Choosing operators to bound an ionization energy: 8 electrons in 6 orbitals of NF at 1.29 Å

NF, with its nuclei 1.29 Å apart along z. We keep 8 electrons in 6 localized RHF/cc-pVTZ orbitals, and freeze the other 8. Filled in the mean field: 1 = px(N), 2 = px(F), 3 = py(F), 4 = σ(N–F). Empty: 5 = σ*(N–F), 6 = py(N).

Let a_p and b_p remove an up and a down electron from orbital p, and E_pq = a_p†a_q + b_p†b_q. Then H = Σ h_pq E_pq + ½ Σ (pq|rs) (E_pq E_rs − δ_qr E_ps) is defined by these rounded integrals, with h_pq = h_qp and (pq|rs) = (qp|rs) = (rs|pq). Any others are set to zero. That can drop small repulsion integrals, apart from their mean field, which we add to h. With that and the rounding, this H is only a model of the active space. Energies are in millihartree.
h11 = −3714, h22 = −5364, h33 = −5242, h44 = −6052, h55 = −4387, h66 = −3868, h12 = −116, h36 = 386, h45 = 610
(11|11) = 705, (11|22) = 365, (11|33) = 384, (11|44) = 524, (11|55) = 593, (11|66) = 629, (22|22) = 933, (22|33) = 785, (22|44) = 751, (22|55) = 605, (22|66) = 413, (33|33) = 814, (33|44) = 732, (33|55) = 600, (33|66) = 448, (44|44) = 944, (44|55) = 765, (44|66) = 553, (55|55) = 736, (55|66) = 612, (66|66) = 694
(12|12) = 3, (13|13) = 4, (14|14) = 21, (15|15) = 35, (16|16) = 34, (23|23) = 41, (24|24) = 60, (25|25) = 27, (26|26) = 5, (34|34) = 66, (35|35) = 27, (36|36) = 79, (45|45) = 206, (46|46) = 17, (56|56) = 37
(11|12) = 2, (11|36) = 76, (11|45) = 125, (22|12) = −8, (22|36) = −143, (22|45) = −213, (33|12) = −4, (33|36) = −139, (33|45) = −176, (44|12) = 11, (44|36) = −59, (44|45) = −119, (55|12) = 2, (55|36) = −5, (55|45) = −4, (66|36) = 72, (66|45) = 97
(12|36) = 4, (12|45) = 5, (13|16) = 10, (14|15) = 25, (14|24) = 14, (14|25) = −2, (15|24) = 11, (16|23) = 3, (23|26) = −14, (24|25) = −35, (34|35) = −27, (34|56) = 29, (35|46) = 16, (35|56) = 2, (36|45) = 100, (46|56) = 18

Let E₁ be the lowest energy of this finite-basis H for 8 electrons with total spin 0 (sector 1), and E₂ that for 7 electrons with total spin 1/2 (sector 2), in the same orbitals. To bound E₂ − E₁ we need both energies from both sides. ⟨H⟩ is linear in the moments γ_pq = ⟨E_pq⟩ and Γ(pq|rs) = ⟨E_pq E_rs⟩ − δ_qr γ_ps, the spin-free one- and two-electron reduced density matrices (RDMs). As H is real, we can take the state to be real, with γ_pq = γ_qp and Γ(pq|rs) = Γ(rs|pq) = Γ(qp|sr). Minimizing ⟨H⟩ over all values of the moments that meet a chosen set of necessary conditions is a semidefinite program, and gives a lower bound (the variational 2-RDM method, or bootstrap).

Our operators are the excitations E_pq, the triplet excitations M_pq = √6 b_p†a_q, the singlet pairs S_pq = b_q a_p + b_p a_q, the triplet pairs T_pq = √6 a_q a_p, the hole pairs S† and T†, and c_p = √2 a_p and c†. The square roots only clear fractions. Averaging a state over all directions of its spin leaves γ and Γ unchanged, so we always do so, for trial states too. Then γ and Γ determine the averages of our operators' products. Normal ordering gives
⟨E_pq†E_rs⟩ = δ_pr γ_qs + Γ(qp|rs)
⟨M_pq†M_rs⟩ = 3δ_pr γ_qs − Γ(qp|rs) − 2Γ(qs|rp)
⟨S_pq†S_rs⟩ = Γ(pr|qs) + Γ(ps|qr)
⟨T_pq†T_rs⟩ = Γ(pr|qs) − Γ(ps|qr)
For holes, add 2δ_pq w_rs + 2δ_rs w_pq − δ_ps w_rq − δ_rq w_ps to each Γ(pq|rs), where w = δ − γ.

The N-representability conditions that we impose are:
- Sum rules, two for the number of electrons and one for the total spin: in sector 1, Σ γ_pp = 8, Σ_r Γ(pq|rr) = 7γ_pq and Σ_r Γ(pr|rq) = −2γ_pq, and in sector 2, Σ γ_pp = 7, Σ_r Γ(pq|rr) = 6γ_pq and Σ Γ(pq|qp) = −12.
- Box bounds: 0 ≤ γ_pp ≤ 2, 0 ≤ Γ(pp|qq) ≤ 4, and any other γ is within ±1 and Γ within ±2.
- ⟨A†A⟩ ≥ 0 for each single operator A above.
- The square O†O has ⟨O†O⟩ ≥ 0 for every real combination O of the operators in a chosen basis, so that their moment matrix ⟨A†B⟩ is positive semidefinite. It has a block for each type of operator, and the constant 1 counts as type E. Complete blocks give the P (S, T), Q (S†, T†) and G (E, M) conditions.

This H is small enough to diagonalize, so we do that first. To make a trial state for each sector, we take the main kets of its exact lowest state, and optimize and round their amplitudes. Each trial state, which we don't normalize, gives an upper bound. In its kets, pq creates the singlet pair a_p†b_q† + a_q†b_p†, pp creates a_p†b_p†, and a lone p creates a_p†.
ψ₁ = 200|11 22 33 44⟩ − 121|22 33 44 66⟩ − 40|12 33 44 66⟩ − 16|11 22 33 55⟩ − 12|11 22 44 66⟩ + 11|22 33 55 66⟩ + 10|11 22 36 44⟩ − 8|11 22 36 45⟩ − 7|11 33 44 66⟩ + 5|12 33 45 66⟩ − 4|22 33 45 66⟩ − 3|11 22 44 55⟩ + 3|11 22 45 66⟩ + 2|11 22 34 56⟩ + 2|11 22 36 55⟩ + 2|11 33 45 66⟩ + 2|12 33 55 66⟩
Its energy is U₁ ≈ −23634.117, and its correlation energy, counted from its first ket, is 60. The orbitals hold 1.44, 1.94, 1.99, 1.98, 0.02 and 0.63 electrons.

ψ₂ = 100|22 33 44 6⟩ + 60|12 33 44 6⟩ − 13|22 44 66 3⟩ + 12|11 33 44 6⟩ + 9|22 33 45 6⟩ − 8|22 33 55 6⟩ + 6|16 33 44 2⟩ + 5|22 45 66 3⟩ − 4|12 33 55 6⟩ + 4|12 44 66 3⟩ − 3|12 33 45 6⟩ − 2|11 33 45 6⟩ + 2|11 44 66 3⟩ + 2|15 24 33 6⟩ + 2|22 33 56 4⟩ − 2|23 44 66 1⟩ − 2|33 44 55 6⟩ + |12 33 56 4⟩ + |12 45 66 3⟩ − |12 55 66 3⟩
Its energy is U₂ ≈ −23227.367, and its correlation energy, counted from the determinant of its most occupied natural orbitals, is 82. The orbitals hold 0.41, 1.59, 1.98, 1.97, 0.03 and 1.02 electrons. We also solve each sector with complete blocks beforehand, and use those bounds and the exact energies to decide when to stop.

Each sector's gap is its U minus its lower bound, a gain is a rise of that bound, and the window on E₂ − E₁ is the sum of the two gaps. We use one basis for both sectors. We start with the operators that come nearest to annihilating ψ₁:
Block E: E15, E21, E23, E24, E25, E26, E31, E32, E34, E35, E36, E41, E42, E43, E45, E46, E55, E65
Block M: all but M12, M13, M14, M16, M51, M52, M53, M54, M56, M61, M62, M63 and M64
Block S: S15, S16, S25, S35, S45, S55, S56
Block S†: all but S11†, S12†, S15†, S55†, S56† and S66†
Block T: T15, T16, T25, T35, T45, T56
Block T†: all but T15†, T25† and T56†
Block c: c5
Block c†: c2†, c3†, c4†
The bounds are then −25924 and −26023.

At each step we look for single operators or groups of up to three that would rule out either sector's minimizer, and shortlist them by cheap estimates that use the trial states. We try each candidate by solving both sectors again, and keep the one that narrows the window most per operator. Those that we show or work through are picked afterwards: the winner, the best for each sector alone, and a sample that favours the better ones. We give each with the lowest eigenvalue that its block would have at each sector's minimizer. It can gain only where that is negative. Choices are made before rounding, and ties or very near ties are broken arbitrarily. Gains, losses and computed bounds follow from the rounded gaps, so a very small gain or loss shows as zero. Moments, matrix entries, weights and other diagnostics are each rounded from unrounded values, so they can disagree in the last digits, or show as zero when small. Numbers are computed in floating point unless they are called proved. Proved bounds are rounded outwards, and their differences come from the printed numbers. By the minimizer we mean the optimal moments, taken near their analytic centre if they aren't unique.

The dual solution is a certificate: it writes ⟨H⟩ as the bound plus nonnegative terms, such as weighted squares. A term's slack is its value in ψ, so the slacks add up to the gap and show where the bound, or ψ, falls short. In a tight certificate, an operator's square can therefore have a large weight only if the operator nearly annihilates ψ. A certificate's split into squares isn't unique, so squares that we quote in different places can come from different splits.

Step 1. The gaps are 2290 and 2796. We try 22 candidates, and show 6.
Sector 1. Slack in each block or other part of the certificate, leaving out any that rounds to zero: box bounds 1960, single operators 279, E 12, M 20, S† 17, T† 2.
Sector 1. Terms with most slack, taking at most one from each block: 206(2 + Γ(45|45)) has 380; 200(2 + Γ(36|45)) has 376; 79(2 + Γ(36|36)) has 152.
Sector 1. The off-diagonal moments that lower the minimizer's energy most, relative to ψ₁, are Γ(22|45) = 2 (0.00 in ψ₁; coefficient −426 in ⟨H⟩, counting every term with this moment), Γ(22|36) = 2 (0.12 in ψ₁; coefficient −286 in ⟨H⟩) and Γ(11|45) = −2 (−0.03 in ψ₁; coefficient 250 in ⟨H⟩).
Sector 2. Terms with most slack: 200(2 + Γ(36|45)) has 386; 206(2 + Γ(45|45)) has 382.
The minimizer in sector 1 has Γ(36|45) = −2 (−0.12 in ψ₁; coefficient 200 in ⟨H⟩), Γ(45|45) = −2 (−0.16 in ψ₁; coefficient 206 in ⟨H⟩), Γ(45|54) = −1.02 (0.01 in ψ₁; coefficient 206 in ⟨H⟩), γ44 = 1.87, γ55 = 1.11, γ66 = 0.92, Γ(36|54) = −0.11 and Γ(36|63) = −0.64. For O = E54 + 0.8 E36 + 0.8 E45,
⟨O†O⟩ = [γ44 + Γ(45|54)] + 0.64[γ66 + Γ(36|63)] + 0.64[γ55 + Γ(45|54)] + 1.6Γ(36|45) + 1.6Γ(45|45) + 1.28Γ(36|54) = 0.85 + 0.18 + 0.06 − 3.20 − 3.20 − 0.14 = −5.45, against 1.6 in ψ₁.
add | eigenvalue in sector 1 | in sector 2 | gain in sector 1 | in sector 2
E54 | −3.0 | −2.8 | 701 | 647
M54 | −7.2 | −6.8 | 466 | 460
S11†, S66† | −13 | −13 | 364 | 409
S55†, S66† | −13 | −13 | 811 | 817
S56† | −3.4 | −3.5 | 122 | 125
S66† | −7.0 | −7.5 | 196 | 235
We keep E54, which moves an electron from σ(N–F) to σ*(N–F).

Step 2. The gaps are 1589 and 2149. We try 24 candidates, and show 6.
The minimizer in sector 2 has Γ(22|45) = 2 (0.10 in ψ₂; coefficient −426 in ⟨H⟩) and γ55 = 1.03 (0.03 in ψ₂). For A = T24† and B = T25†,
⟨A†A⟩ = 6 − 3γ22 − 3γ44 + Γ(22|44) − Γ(24|42) = 0.00
⟨A†B⟩ = −3γ45 + Γ(22|45) − Γ(24|52) = 2.98, ⟨B†B⟩ = 6 − 3γ22 − 3γ55 + Γ(22|55) − Γ(25|52) = 0
So O = A − B has ⟨O†O⟩ = −6.0, against 1.1 in ψ₂.
add | eigenvalue 1 | eigenvalue 2 | gain 1 | gain 2
E22 | −3.5 | −3.5 | 174 | 363
E33 | −1.9 | −2.3 | 147 | 193
E51 | −1.8 | −1.5 | 86 | 61
S33, S66 | −7.2 | −7.6 | 234 | 272
S11† | −7.8 | −7.8 | 100 | 107
T25† | −3.0 | −3.0 | 423 | 509
We keep T25†, which puts a triplet pair into px(F) and σ*(N–F).

Step 3. The gaps are 1166 and 1640. We try 24 candidates, and show 8.
Sector 2. Terms with most slack: the square of E54 + 0.78 E45 + 0.76 E36 − 0.62 E55 + … with weight 132 has 227; 79(2 + Γ(36|36)) has 158; the square of S11† with weight 50 has 121.
The minimizer in sector 1 has Γ(14|14) = −2 (0.00 in ψ₁; coefficient 21 in ⟨H⟩), γ11 = 1.91, γ44 = 1.91, Γ(11|44) = 3.69 and Γ(14|41) = −1.79. For O = M14 − M41,
⟨O†O⟩ = [3γ44 − 2Γ(11|44) − Γ(14|41)] + [3γ11 − 2Γ(11|44) − Γ(14|41)] + 6Γ(14|14) = 0.14 + 0.14 − 12.00 = −11.72, against 1.7 in ψ₁.
add | eigenvalue 1 | eigenvalue 2 | gain 1 | gain 2
E11 | −1.4 | −2.1 | 77 | 93
E63 | −1.4 | −1.4 | 231 | 214
M12 | −8.2 | −7.0 | 179 | 42
M14 | −7.7 | −7.5 | 347 | 271
M63 | −7.5 | −7.6 | 211 | 260
S34 | −2.7 | −2.6 | 98 | 141
S11†, S66† | −12 | −13 | 339 | 431
c1† | −1.0 | −0.26 | 174 | 29
We keep M14, which moves an electron from σ(N–F) to px(N) and flips its spin. The operator M14 + 3.2 M24 puts an electron into the combination of orbitals φ1 + 3.2φ2 (where φ_p is orbital p), which already holds 2.00 electrons. So its square averages to only 0.077 in ψ₁, against 1.7 for M14 alone. The new certificate in sector 1 has M14 in the square of M24 + 0.69 M14 − 0.4 M15 − 0.08 M41 + …, with weight 60, and its cross terms with M14 supply 65 of the coefficient 250 of Γ(11|45) in ⟨H⟩.

Step 4. The gaps are 819 and 1369. We try 21 candidates, and show 9.
Sector 2. Slack by part: box bounds 774, single operators 95, E 213, M 84, S† 71, T 1, T† 131.
The minimizer in sector 1 has Γ(26|26) = −2 (−0.05 in ψ₁; coefficient 5 in ⟨H⟩), γ66 = 1.39 (0.63 in ψ₁), γ22 = 1.57, Γ(22|22) = 1.14 and Γ(66|66) = 0.78. For O = S22† + S66†,
⟨O†O⟩ = [4 − 4γ22 + 2Γ(22|22)] + [4 − 4γ66 + 2Γ(66|66)] + 4Γ(26|26) = 0.00 + 0.00 − 8.00 = −8.00, against 2.5 in ψ₁.
add | eigenvalue 1 | eigenvalue 2 | gain 1 | gain 2
E63 | −1.6 | −1.6 | 212 | 230
M51 | −4.7 | −5.3 | 66 | 93
M53 | −7.2 | −7.8 | 136 | 227
M63 | −8.0 | −7.4 | 220 | 258
S11, S66 | −7.1 | −7.6 | 181 | 199
S33, S66 | −6.6 | −7.0 | 163 | 234
S11† | −6.7 | −6.7 | 50 | 55
S11†, S55†, S66† | −16 | −16 | 562 | 703
S66† | −7.2 | −7.3 | 201 | 279
We keep S66†, which puts a singlet pair into py(N).

Step 5. The gaps are 618 and 1090. We try 22 candidates, and show 7.
Sector 1. Slack by part: box bounds 420, single operators 3, E 104, M 20, S† 58, T† 13.
The minimizer in sector 2 has Γ(35|35) = −2 (0.00 in ψ₂; coefficient 27 in ⟨H⟩), Γ(56|56) = −2 (0.00 in ψ₂; coefficient 37 in ⟨H⟩), γ33 = 1.38, γ55 = 0.51, γ66 = 1.03, Γ(33|33) = 0.90, Γ(36|36) = −0.18, Γ(55|55) = 0.46 and Γ(66|66) = 0.26. For O = S55† + 0.9 S33† + 0.9 S66†,
⟨O†O⟩ = [4 − 4γ55 + 2Γ(55|55)] + 0.81[4 − 4γ33 + 2Γ(33|33)] + 0.81[4 − 4γ66 + 2Γ(66|66)] + 3.6Γ(35|35) + 3.6Γ(56|56) + 3.24Γ(36|36) = 2.88 + 0.23 + 0.32 − 7.20 − 7.20 − 0.58 = −11.55, against 3.9 in ψ₂.
add | eigenvalue 1 | eigenvalue 2 | gain 1 | gain 2
M51 | −4.6 | −5.3 | 66 | 93
M54 | −3.1 | −4.3 | 68 | 117
M56 | −6.9 | −7.0 | 79 | 116
S11, S36, S66 | −9.3 | −10 | 225 | 240
S66 | −3.2 | −3.3 | 64 | 59
S11† | −7.9 | −7.9 | 121 | 124
S55† | −6.5 | −6.8 | 185 | 233
We keep S55†, which puts a singlet pair into σ*(N–F). The new certificate in sector 2 has S55† in the square of S45† + 0.53 S44† + 0.43 S66† + 0.32 S33† + 0.29 S55† + …, with weight 74, and its cross terms with S55† supply all of the coefficient 27 of Γ(35|35) in ⟨H⟩.

Step 6. The gaps are 433 and 857. We try 21 candidates, and show 9.
Sector 1. Terms with most slack: the square of E36 + 0.77 E45 + 0.66 E54 − 0.17 E55 + … with weight 151 has 94; 35(2 + Γ(15|15)) has 70.
Sector 1. Off the diagonal, the energy is lowered most by Γ(36|45) = −1.10 (−0.12 in ψ₁; coefficient 200 in ⟨H⟩), Γ(33|45) = 0.30 (0.00 in ψ₁; coefficient −352 in ⟨H⟩), Γ(22|36) = 0.48 (0.12 in ψ₁; coefficient −286 in ⟨H⟩) and Γ(33|36) = 0.38 (0.07 in ψ₁; coefficient −278 in ⟨H⟩).
Sector 2. Slack by part: box bounds 257, single operators 101, E 183, M 64, S† 98, T† 154.
Sector 2. Terms with most slack: the square of E54 + 0.97 E36 + 0.78 E45 − 0.44 E55 + … with weight 103 has 176; the square of S11† with weight 42 has 101.
The minimizer in sector 1 has Γ(12|12) = −2 (0.03 in ψ₁; coefficient 3 in ⟨H⟩). For A = S11† and B = S22†,
⟨A†A⟩ = 4 − 4γ11 + 2Γ(11|11) = 0
⟨A†B⟩ = 2Γ(12|12) = −4, ⟨B†B⟩ = 4 − 4γ22 + 2Γ(22|22) = 0.00
So O = A + B has ⟨O†O⟩ = −8.0, against 1.1 in ψ₁.
add | eigenvalue 1 | eigenvalue 2 | gain 1 | gain 2
E51 | −1.3 | −1.7 | 56 | 66
E53 | −1.4 | −1.5 | 56 | 63
M51 | −4.1 | −4.9 | 67 | 63
M53 | −2.6 | −3.1 | 92 | 120
M64 | −2.8 | −3.4 | 100 | 107
S11, S22, S66 | −6.2 | −6.8 | 118 | 133
S11, S66 | −5.6 | −5.7 | 112 | 127
S11† | −8.8 | −8.7 | 176 | 191
S56† | −2.6 | −3.0 | 93 | 128
We keep S11†, which puts a singlet pair into px(N).

Step 7. The gaps are 257.2 and 666. We try 23 candidates, and show 7.
Sector 1. Slack by part: box bounds 65, E 92, M 15, S† 71, T† 14.
Sector 1. Terms with most slack: the square of E36 + 0.69 E45 + 0.64 E54 − 0.18 E55 + … with weight 156 has 92; 32(2 + Γ(35|46)) has 65.
The minimizer in sector 2 has Γ(35|46) = −2 (0.04 in ψ₂; coefficient 32 in ⟨H⟩) and Γ(36|45) = −1.23 (−0.07 in ψ₂; coefficient 200 in ⟨H⟩). For A = S34† and B = S56†,
⟨A†A⟩ = 2 − γ33 − γ44 + Γ(33|44) + Γ(34|43) = 0.11
⟨A†B⟩ = Γ(35|46) + Γ(36|45) = −3.23, ⟨B†B⟩ = 2 − γ55 − γ66 + Γ(55|66) + Γ(56|65) = 0.77
So O = A + 0.9B has ⟨O†O⟩ = −5.1, against 0.72 in ψ₂.
add | eigenvalue 1 | eigenvalue 2 | gain 1 | gain 2
E53 | −1.5 | −1.5 | 56.5 | 64
E63 | −0.70 | −0.63 | 78.6 | 123
M64 | −3.3 | −3.4 | 105.1 | 108
S11 | −1.2 | 0.0082 | 9.4 | 0
S34 | −2.3 | −2.5 | 79.3 | 80
S56† | −2.8 | −3.0 | 95.8 | 127
T56† | −0.53 | −1.5 | 28.5 | 43
We keep S56†, which puts a singlet pair into σ*(N–F) and py(N).

Step 8. The gaps are 161.4 and 539. We try 25 candidates, and show 8.
Sector 1. Slack by part: E 65, M 15, S† 68, T† 13.
Sector 1. Terms with most slack: the square of E36 + 0.72 E45 + 0.57 E54 − 0.16 E55 + … with weight 148 has 65; the square of S66† + 0.71 S33† + 0.47 S55† − 0.47 S45† + … with weight 20 has 41.
Sector 1. Off the diagonal, the energy is lowered most by Γ(36|45) = −0.93 (−0.12 in ψ₁; coefficient 200 in ⟨H⟩), Γ(22|45) = 0.20 (0.00 in ψ₁; coefficient −426 in ⟨H⟩), Γ(33|45) = 0.23 (0.00 in ψ₁; coefficient −352 in ⟨H⟩) and γ12 = 0.44 (0.17 in ψ₁; coefficient −232 in ⟨H⟩).
Sector 2. Terms with most slack: the square of E54 + E36 + 0.86 E45 − 0.36 E55 + … with weight 83 has 141; the square of S11† + 0.52 S22† + 0.36 S45† + 0.28 S66† + … with weight 37 has 107.
Sector 2. Off the diagonal, the energy is lowered most by Γ(22|45) = 0.63 (0.10 in ψ₂; coefficient −426 in ⟨H⟩), Γ(36|45) = −1.19 (−0.07 in ψ₂; coefficient 200 in ⟨H⟩) and Γ(22|36) = 0.71 (0.11 in ψ₂; coefficient −286 in ⟨H⟩).
The minimizer in sector 2 has Γ(14|52) = 1.81 (0.04 in ψ₂; coefficient −4 in ⟨H⟩). For A = M12, B = M45 and C = M11,
⟨A†A⟩ = 3γ22 − 2Γ(11|22) − Γ(12|21) = 0.98
⟨A†B⟩ = −Γ(12|54) − 2Γ(14|52) = −2.23, ⟨B†B⟩ = 3γ55 − 2Γ(44|55) − Γ(45|54) = 0.24
⟨A†C⟩ = 3γ12 − 3Γ(11|12) = 3.27, ⟨B†C⟩ = −Γ(11|45) − 2Γ(14|51) = 0.06, ⟨C†C⟩ = 3γ11 − 3Γ(11|11) = 2.82
So O = A + 0.8B − 0.6C has ⟨O†O⟩ = −5.4, against 1.8 in ψ₂.
add | eigenvalue 1 | eigenvalue 2 | gain 1 | gain 2
E22, E63, E66 | −0.70 | −1.9 | 71.5 | 257
E63 | −0.56 | −0.61 | 51.0 | 105
E66 | −0.068 | −0.73 | 1.3 | 28
M12 | −0.81 | −3.2 | 2.4 | 24
M13 | −0.15 | −1.1 | 0.1 | 34
M56 | −1.6 | −1.6 | 5.4 | 5
M64 | −0.38 | −0.095 | 9.6 | 1
T56† | −1.0 | −1.5 | 44.2 | 93
We keep E63, which moves an electron from py(F) to py(N).

Step 9. The gaps are 110.4 and 434. We try 22 candidates, and show 8.
The minimizer in sector 2 has Γ(12|54) = −1.35 (−0.14 in ψ₂; coefficient 10 in ⟨H⟩) and Γ(22|45) = 1.06 (0.10 in ψ₂; coefficient −426 in ⟨H⟩). For A = E21, B = E22 and C = E54,
⟨A†A⟩ = γ11 + Γ(12|21) = 1.34
⟨A†B⟩ = γ12 + Γ(12|22) = 1.89, ⟨B†B⟩ = γ22 + Γ(22|22) = 1.00
⟨A†C⟩ = Γ(12|54) = −1.35, ⟨B†C⟩ = Γ(22|45) = 1.06, ⟨C†C⟩ = γ44 + Γ(45|54) = 1.56
So O = A − B + 0.7C has ⟨O†O⟩ = −4.0, against 1.5 in ψ₂.
add | eigenvalue 1 | eigenvalue 2 | gain 1 | gain 2
E22 | −0.62 | −1.9 | 18.2 | 96
E33 | −0.25 | −0.91 | 5.1 | 42
E51 | −0.75 | −0.065 | 8.3 | 1
E52 | −1.1 | −1.3 | 9.5 | 19
S11, S12 | −1.7 | −0.31 | 7.6 | 0
S12† | −1.2 | −1.8 | 8.7 | 40
S15† | −0.43 | −0.65 | 8.8 | 16
T15† | −1.8 | −2.2 | 8.4 | 19
We keep E22, which counts the electrons in px(F). The operator E22 − 2.1 E21 takes an electron from the combination of orbitals φ2 − 2.1φ1, which holds only 0.06 electrons. So its square averages to only 0.49 in ψ₂, against 2.8 for E22 alone. The new certificate in sector 2 has E22 in the square of E45 − 0.43 E22 + 0.4 E21 + 0.24 E54 + …, with weight 117, and its cross terms with E22 supply −125 of the coefficient −426 of Γ(22|45) in ⟨H⟩.

Step 10. The gaps are 92.2 and 338. We try 22 candidates, and show 5.
The minimizer in sector 2 has γ55 = 0.46 (0.03 in ψ₂) and Γ(22|22) = 0.48 (1.20 in ψ₂). For A = E22, B = E55, C = E36 and D = 1,
⟨A†A⟩ = γ22 + Γ(22|22) = 1.73
⟨A†B⟩ = Γ(22|55) = 0.06, ⟨B†B⟩ = γ55 + Γ(55|55) = 0.82
⟨A†C⟩ = Γ(22|36) = 0.25, ⟨B†C⟩ = Γ(36|55) = 0.37, ⟨C†C⟩ = γ66 + Γ(36|63) = 0.80
⟨A†D⟩ = γ22 = 1.24, ⟨B†D⟩ = γ55 = 0.46, ⟨C†D⟩ = γ36 = −0.06, ⟨D†D⟩ = 1
So O = A + 0.9B − 0.7C − 1.4D has ⟨O†O⟩ = −0.71, against 0.27 in ψ₂.
add | eigenvalue 1 | eigenvalue 2 | gain 1 | gain 2
1 | −0.11 | −0.34 | 29.3 | 113
E12 | −0.29 | −0.13 | 6.7 | 5
E44 | −0.14 | −0.44 | 22.1 | 56
E66 | −0.084 | −0.91 | 2.3 | 56
T13, T23 | 0.037 | −0.32 | 0.0 | 3
We keep the constant.

Step 11. The gaps are 62.9 and 225.0. We try 19 candidates, and show 9.
Sector 1. Terms with most slack: the square of S66† + 0.98 S55† + 0.88 S11† + 0.73 S44† + … with weight 10 has 36.
Sector 1. Off the diagonal, the energy is lowered most by Γ(56|56) = −1.53 (0.00 in ψ₁; coefficient 37 in ⟨H⟩), Γ(11|45) = −0.16 (−0.03 in ψ₁; coefficient 250 in ⟨H⟩), Γ(36|45) = −0.19 (−0.12 in ψ₁; coefficient 200 in ⟨H⟩) and Γ(15|15) = −0.30 (0.00 in ψ₁; coefficient 35 in ⟨H⟩).
The minimizer in sector 2 has Γ(11|33) = 1.74 (0.81 in ψ₂), Γ(33|33) = 0.86 (1.97 in ψ₂), γ33 = 1.36 (1.98 in ψ₂), γ11 = 0.96, Γ(11|11) = 0, Γ(11|12) = 0.00, Γ(12|21) = −0.28 and Γ(12|33) = 1.16. For O = E11 − 0.9 E33 + 0.8 E21,
⟨O†O⟩ = [γ11 + Γ(11|11)] + 0.81[γ33 + Γ(33|33)] + 0.64[γ11 + Γ(12|21)] − 1.8Γ(11|33) + 1.6Γ(11|12) − 1.44Γ(12|33) = 0.96 + 1.80 + 0.44 − 3.13 + 0.00 − 1.67 = −1.60, against 0.69 in ψ₂.
add | eigenvalue 1 | eigenvalue 2 | gain 1 | gain 2
E11, E33 | −0.19 | −1.3 | 10.9 | 120.1
E12 | −0.24 | −0.21 | 5.1 | 19.1
E33 | −0.0089 | −0.42 | 5.1 | 101.1
E52 | −0.29 | −0.54 | 3.1 | 4.0
E56 | −1.3 | −0.54 | 14.6 | 7.1
M12 | −0.89 | −1.2 | 5.8 | 8.2
M16 | −0.19 | −0.45 | 2.6 | 15.0
M56 | −4.0 | −1.6 | 15.8 | 5.9
T56† | −0.035 | −0.041 | 2.0 | 0.2
We keep E33, which counts the electrons in py(F). The new certificate in sector 2 has E33 in the square of E33 − 0.97 E45 + 0.91 E22 − 3.25 + …, with weight 200.

Step 12. The gaps are 57.8 and 123.9. We try 17 candidates, and show 10.
Sector 1. Slack by part: E 6, M 8, S† 42, T† 2.
The minimizer in sector 2 has Γ(14|52) = 0.93 (0.04 in ψ₂; coefficient −4 in ⟨H⟩) and Γ(11|22) = 1.49 (0.39 in ψ₂). For A = M45, B = M12 and C = M22,
⟨A†A⟩ = 3γ55 − 2Γ(44|55) − Γ(45|54) = 0.13
⟨A†B⟩ = −Γ(12|54) − 2Γ(14|52) = −1.30, ⟨B†B⟩ = 3γ22 − 2Γ(11|22) − Γ(12|21) = 2.17
⟨A†C⟩ = −Γ(22|45) − 2Γ(24|52) = −0.05, ⟨B†C⟩ = −3Γ(12|22) = −1.49, ⟨C†C⟩ = 3γ22 − 3Γ(22|22) = 1.09
So O = A + 0.7B + 0.6C has ⟨O†O⟩ = −1.5, against 0.64 in ψ₂.
add | eigenvalue 1 | eigenvalue 2 | gain 1 | gain 2
E11 | −0.18 | −0.46 | 5.8 | 19.0
E12 | −0.24 | −0.25 | 4.6 | 4.5
E14 | −0.65 | −0.65 | 5.0 | 4.6
E56 | −1.2 | −1.2 | 12.4 | 11.4
M12 | −0.85 | −1.0 | 5.1 | 9.8
M54 | −0.27 | −0.34 | 5.0 | 4.9
M56 | −3.8 | −3.5 | 13.2 | 9.0
S15† | −0.27 | −0.29 | 5.2 | 4.0
T15† | −0.85 | −0.92 | 5.4 | 5.0
T56† | −0.034 | −0.048 | 2.6 | 2.5
We keep E11, which counts the electrons in px(N). The new certificate in sector 2 has E11 in the square of E21 + 0.88 E11 + 0.66 E45 + 0.11 E54 + …, with weight 60, and its cross terms with E11 supply 80 of the coefficient 250 of Γ(11|45) in ⟨H⟩.

Step 13. The gaps are 52.0 and 104.9. We try 20 candidates, and show 10.
Sector 2. Terms with most slack: the square of S44† + 0.83 S55† − 0.8 S45† + 0.75 S66† + … with weight 15 has 57; the square of E45 − 0.8 E33 − 0.8 E22 + 2.72 + … with weight 239 has 12.
The minimizer in sector 2 has Γ(11|22) = 0.70 (0.39 in ψ₂) and Γ(12|22) = 0.56 (0.65 in ψ₂; coefficient −16 in ⟨H⟩). For A = M21, B = M22, C = M12 and D = M11,
⟨A†A⟩ = 3γ11 − 2Γ(11|22) − Γ(12|21) = 0.18
⟨A†B⟩ = 3γ12 − 3Γ(12|22) = 0.39, ⟨B†B⟩ = 3γ22 − 3Γ(22|22) = 1.10
⟨A†C⟩ = −3Γ(12|12) = −0.20, ⟨B†C⟩ = −3Γ(12|22) = −1.68, ⟨C†C⟩ = 3γ22 − 2Γ(11|22) − Γ(12|21) = 3.37
⟨A†D⟩ = −3Γ(11|12) = −0.47, ⟨B†D⟩ = −Γ(11|22) − 2Γ(12|21) = −0.93, ⟨C†D⟩ = 3γ12 − 3Γ(11|12) = 1.60, ⟨D†D⟩ = 3γ11 − 3Γ(11|11) = 1.43
So O = A − 0.6B − 0.4C + 0.3D has ⟨O†O⟩ = −0.20, against 0.055 in ψ₂.
add | eigenvalue 1 | eigenvalue 2 | gain 1 | gain 2
E12 | −0.030 | −0.081 | 0.4 | 8.3
E51 | −0.00072 | −1.1 | 0.0 | 12.1
E56 | −1.9 | −0.36 | 16.6 | 3.3
E64 | −0.016 | −0.059 | 1.3 | 4.0
E66 | −0.010 | −0.085 | 2.0 | 16.0
M12 | −0.088 | −0.17 | 0.4 | 3.8
M56 | −5.7 | −1.0 | 18.3 | 2.1
M64 | −0.028 | −0.000041 | 1.1 | 0.0
S36 | −0.18 | −0.12 | 0.7 | 0.2
T15† | −0.11 | −0.10 | 0.6 | 1.8
We keep M56, which moves an electron from py(N) to σ*(N–F) and flips its spin.

Step 14. The gaps are 33.7 and 102.8. We try 17 candidates, and show 8.
The minimizer in sector 2 has Γ(15|15) = −1.40 (0.00 in ψ₂; coefficient 35 in ⟨H⟩), γ11 = 0.51, γ55 = 0.07, Γ(11|55) = 0.12 and Γ(15|51) = −0.06. For O = M15 − 0.9 M51,
⟨O†O⟩ = [3γ55 − 2Γ(11|55) − Γ(15|51)] + 0.81[3γ11 − 2Γ(11|55) − Γ(15|51)] + 5.4Γ(15|15) = 0.03 + 1.09 − 7.56 = −6.44, against 1.0 in ψ₂.
add | eigenvalue 1 | eigenvalue 2 | gain 1 | gain 2
E12 | −0.027 | −0.10 | 2.9 | 9.3
E44 | −0.0035 | −0.028 | 2.7 | 17.0
E64 | −0.0047 | −0.057 | 0.4 | 4.3
M51 | −2.5 | −3.6 | 17.7 | 27.2
M54 | −0.029 | −0.055 | 1.6 | 1.9
S11 | −1.7 | −2.7 | 13.3 | 25.7
S26 | 0 | −0.11 | 0.0 | 2.7
T56† | −0.019 | −0.046 | 1.4 | 2.6
We keep M51, which moves an electron from px(N) to σ*(N–F) and flips its spin.

Step 15. The gaps are 16.00 and 75.6. We try 24 candidates, and show 6.
The minimizer in sector 2 has Γ(16|16) = −0.61 (0.00 in ψ₂; coefficient 34 in ⟨H⟩) and γ11 = 0.67 (0.41 in ψ₂). For A = S11†, B = S12† and C = S66†,
⟨A†A⟩ = 4 − 4γ11 + 2Γ(11|11) = 1.48
⟨A†B⟩ = −2γ12 + 2Γ(11|12) = −0.88, ⟨B†B⟩ = 2 − γ11 − γ22 + Γ(11|22) + Γ(12|21) = 0.55
⟨A†C⟩ = 2Γ(16|16) = −1.22, ⟨B†C⟩ = 2Γ(16|26) = 0, ⟨C†C⟩ = 4 − 4γ66 + 2Γ(66|66) = 1.06
So O = A + 0.9B + 0.8C has ⟨O†O⟩ = −0.93, against 0.70 in ψ₂.
add | eigenvalue 1 | eigenvalue 2 | gain 1 | gain 2
E44 | −0.0028 | −0.039 | 2.95 | 13.9
E56 | −0.0011 | −0.076 | 0.02 | 3.6
E64 | −0.0040 | −0.052 | 0.27 | 3.4
E66 | −0.011 | −0.070 | 2.95 | 13.9
M54 | −0.045 | −0.059 | 1.30 | 2.7
S12† | −0.25 | −0.45 | 1.16 | 6.8
We keep E44, which counts the electrons in σ(N–F). The sum E44 + E55 counts the electrons in σ(N–F) and σ*(N–F) together, and that number fluctuates much less than its parts: its variance is 0.00092 in ψ₂, against 0.039 for E44 alone. The new certificate in sector 2 has E44 in the square of E45 − 0.6 E22 − 0.56 E44 − 0.35 E55 + 2.98 + …, with weight 370.

Step 16. The gaps are 13.05 and 61.7. We try 26 candidates, and show 8.
Sector 1. Terms with most slack: the square of M15 + 0.48 M24 + 0.16 M14 − 0.1 M51 + … with weight 47 has 2.6; the square of S22† + 0.75 S44† + 0.62 S33† + 0.25 S11† + … with weight 69 has 1.6.
The minimizer in sector 1 has γ66 = 0.78 (0.63 in ψ₁). For A = T35†, B = T46† and C = T56†,
⟨A†A⟩ = 6 − 3γ33 − 3γ55 + Γ(33|55) − Γ(35|53) = 0.043
⟨A†B⟩ = Γ(34|56) − Γ(36|54) = −0.046, ⟨B†B⟩ = 6 − 3γ44 − 3γ66 + Γ(44|66) − Γ(46|64) = 0.050
⟨A†C⟩ = 3γ36 + Γ(35|56) − Γ(36|55) = 0.24, ⟨B†C⟩ = −3γ45 + Γ(45|66) − Γ(46|65) = 0.03, ⟨C†C⟩ = 6 − 3γ55 − 3γ66 + Γ(55|66) − Γ(56|65) = 3.54
So O = A + 0.8B − 0.1C has ⟨O†O⟩ = −0.016, against 0.014 in ψ₁.
add | eigenvalue 1 | eigenvalue 2 | gain 1 | gain 2
E12 | −0.022 | −0.082 | 1.75 | 5.8
E14 | −0.033 | −0.036 | 0.56 | 2.5
E16, E61, E62 | −0.074 | −0.34 | 0.06 | 12.1
E64 | −0.0023 | −0.018 | 0.20 | 0.9
S11, S66 | −0.17 | −1.2 | 2.28 | 18.8
S26 | 0.014 | −0.10 | 0.00 | 1.9
S12† | −0.26 | −0.47 | 0.85 | 7.8
T56† | −0.017 | −0.026 | 1.18 | 1.0
We keep S11 and S66.

Step 17. The gaps are 10.77 and 42.9. We try 23 candidates, and show 7.
The minimizer in sector 1 has γ12 = 0.24 (0.17 in ψ₁; coefficient −232 in ⟨H⟩) and Γ(14|52) = 0.15 (0.02 in ψ₁; coefficient −4 in ⟨H⟩). For A = T24†, B = T25† and C = T15†,
⟨A†A⟩ = 6 − 3γ22 − 3γ44 + Γ(22|44) − Γ(24|42) = 0.00
⟨A†B⟩ = −3γ45 + Γ(22|45) − Γ(24|52) = 0.02, ⟨B†B⟩ = 6 − 3γ22 − 3γ55 + Γ(22|55) − Γ(25|52) = 0.25
⟨A†C⟩ = Γ(12|54) − Γ(14|52) = −0.24, ⟨B†C⟩ = −3γ12 + Γ(12|55) − Γ(15|52) = −0.73, ⟨C†C⟩ = 6 − 3γ11 − 3γ55 + Γ(11|55) − Γ(15|51) = 1.93
So O = A + 0.9B + 0.5C has ⟨O†O⟩ = −0.18, against 0.055 in ψ₁.
add | eigenvalue 1 | eigenvalue 2 | gain 1 | gain 2
E12 | −0.027 | −0.15 | 2.12 | 8.3
E14 | −0.064 | −0.036 | 0.52 | 1.8
M12 | −0.12 | −0.42 | 1.76 | 10.8
S26 | 0 | −0.15 | 0.00 | 2.8
S36 | −0.012 | −0.059 | 0.26 | 0.9
S12† | −0.27 | −0.38 | 0.93 | 11.6
T15† | −0.094 | −0.063 | 1.37 | 1.1
We keep M12, which moves an electron from px(F) to px(N) and flips its spin. The operator M12 + 2.1 M22 puts an electron into the combination of orbitals φ1 + 2.1φ2, which already holds 1.94 electrons. So its square averages to only 0.61 in ψ₂, against 3.6 for M12 alone. The new certificate in sector 2 has M12 in the square of M21 − 0.62 M22 − 0.57 M44 − 0.39 M12 − 0.19 M33 + …, with weight 25, and its cross terms with M12 supply −3.8 of the coefficient −8 of Γ(12|33) in ⟨H⟩.

Step 18. The gaps are 9.01 and 32.1. We try 22 candidates, and show 6.
Sector 2. Terms with most slack: the square of E45 − 0.66 E44 − 0.61 E22 + 3.26 + … with weight 367 has 6; the square of M45 − 0.9 M44 − 0.67 M55 − 0.43 M36 + … with weight 62 has 5; the square of S44† + 0.79 S33† + 0.7 S22† + 0.21 S36† + … with weight 53 has 3.5.
The minimizer in sector 1 has Γ(15|15) = −0.084 (0.00 in ψ₁; coefficient 35 in ⟨H⟩), Γ(45|45) = −0.177 (−0.157 in ψ₁; coefficient 206 in ⟨H⟩), Γ(11|11) = 1.14, Γ(14|14) = 0.01, Γ(44|44) = 1.97 and Γ(55|55) = 0.0170. For O = S55 + 0.1 S44 + 0.07 S11,
⟨O†O⟩ = 2Γ(55|55) + 0.02Γ(44|44) + 0.0098Γ(11|11) + 0.4Γ(45|45) + 0.28Γ(15|15) + 0.028Γ(14|14) = 0.0340 + 0.0394 + 0.0112 − 0.0708 − 0.0235 + 0.0003 = −0.0094, against 0.017 in ψ₁.
add | eigenvalue 1 | eigenvalue 2 | gain 1 | gain 2
E16, E61 | −0.051 | −0.072 | 0.03 | 0.2
M16 | −0.038 | −0.17 | 0.33 | 0.9
M54 | −0.020 | −0.065 | 1.12 | 5.9
S44 | −0.028 | −0.042 | 1.25 | 1.4
S12† | −0.21 | −0.14 | 0.22 | 2.2
T56† | −0.016 | −0.031 | 0.85 | 0.9
We keep M54, which moves an electron from σ(N–F) to σ*(N–F) and flips its spin. To see why M45 and M54 go together, note that M45|22 33 55 6⟩ = −M54|22 33 44 6⟩. These kets have amplitudes −8 and 100 in ψ₂, so they cancel in M45 − 0.08 M54. Its square averages to 0.0037 in ψ₂, against 0.036 for M45 alone. The new certificate in sector 2 has M54 in the square of M45 − 0.55 M55 − 0.26 M44 − 0.08 M54 + …, with weight 125, and its cross terms with M54 supply 63 of the coefficient 206 of Γ(45|45) in ⟨H⟩.

With 19 operators added, the gaps are 7.89 and 26.24. We stop here to keep the program small. Complete blocks would leave 2.860 and 13.05. This is what each of the earlier choices is now worth:
operators | loss in sector 1 if removed | in sector 2
E54 | 24.6 | 32.0
T25† | 0.25 | 0.16
M14 | 1.10 | 2.13
S66† | 53.1 | 50.6
S55† | 108.5 | 106.9
S11† | 52.7 | 54.9
S56† | 6.92 | 7.6
E63 | 43.6 | 72.5
E22 | 50.1 | 203.5
1 | 14.78 | 96.7
E33 | 5.52 | 96.1
E11 | 4.37 | 16.5
M56 | 0.25 | 0.26
M51 | 0.17 | 0.02
E44 | 2.74 | 22.6
S11, S66 | 2.63 | 24.2
M12 | 1.00 | 11.1

The sum-of-squares certificate for the conditions that we chose, rounded to rational numbers and verified in exact arithmetic, proves E₁ ≥ −23642.01. These are some of its main squares:
weight | operator | slack
619 | E45 − 0.35 E22 − 0.31 E44 + 1.77 + … | 0.6
52 | M24 + 0.39 M15 + 0.35 M14 − 0.09 M41 + … | 0.5
49 | M22 + 0.49 M33 + 0.33 M66 + 0.28 M11 + … | 0.3
9.2 | S11† + 0.7 S45† + 0.64 S66† + 0.53 S36† + … | 0.2
Since E45 puts an electron into the nearly full σ(N–F), it nearly annihilates ψ₁, and its square averages to only 0.030 there.

The sum-of-squares certificate for the conditions that we chose, rounded to rational numbers and verified in exact arithmetic, proves E₂ ≥ −23253.61. These are some of its main squares:
weight | operator | slack
581 | E45 − 0.51 E44 − 0.46 E55 + 2.32 + … | 2.7
90 | E36 − 0.78 E22 − 0.69 E33 + 3.12 + … | 2.3
43 | E21 + 0.79 E11 − 0.49 E33 − 0.71 + … | 2.3
37 | M21 − 0.44 M22 + 0.31 M11 − 0.3 M55 + … | 1.9
Since E45 puts an electron into the nearly full σ(N–F), it nearly annihilates ψ₂, and its square averages to only 0.043 there.

With the trial states, we have proved −23642.01 ≤ E₁ ≤ −23634.11 and −23253.61 ≤ E₂ ≤ −23227.36, and so 380.50 ≤ E₂ − E₁ ≤ 414.65. In particular, sector 1 is the lower. This holds for this rounded H, and is not a bound for the real molecule. Our earlier diagonalization gave E₂ − E₁ ≈ 405.90.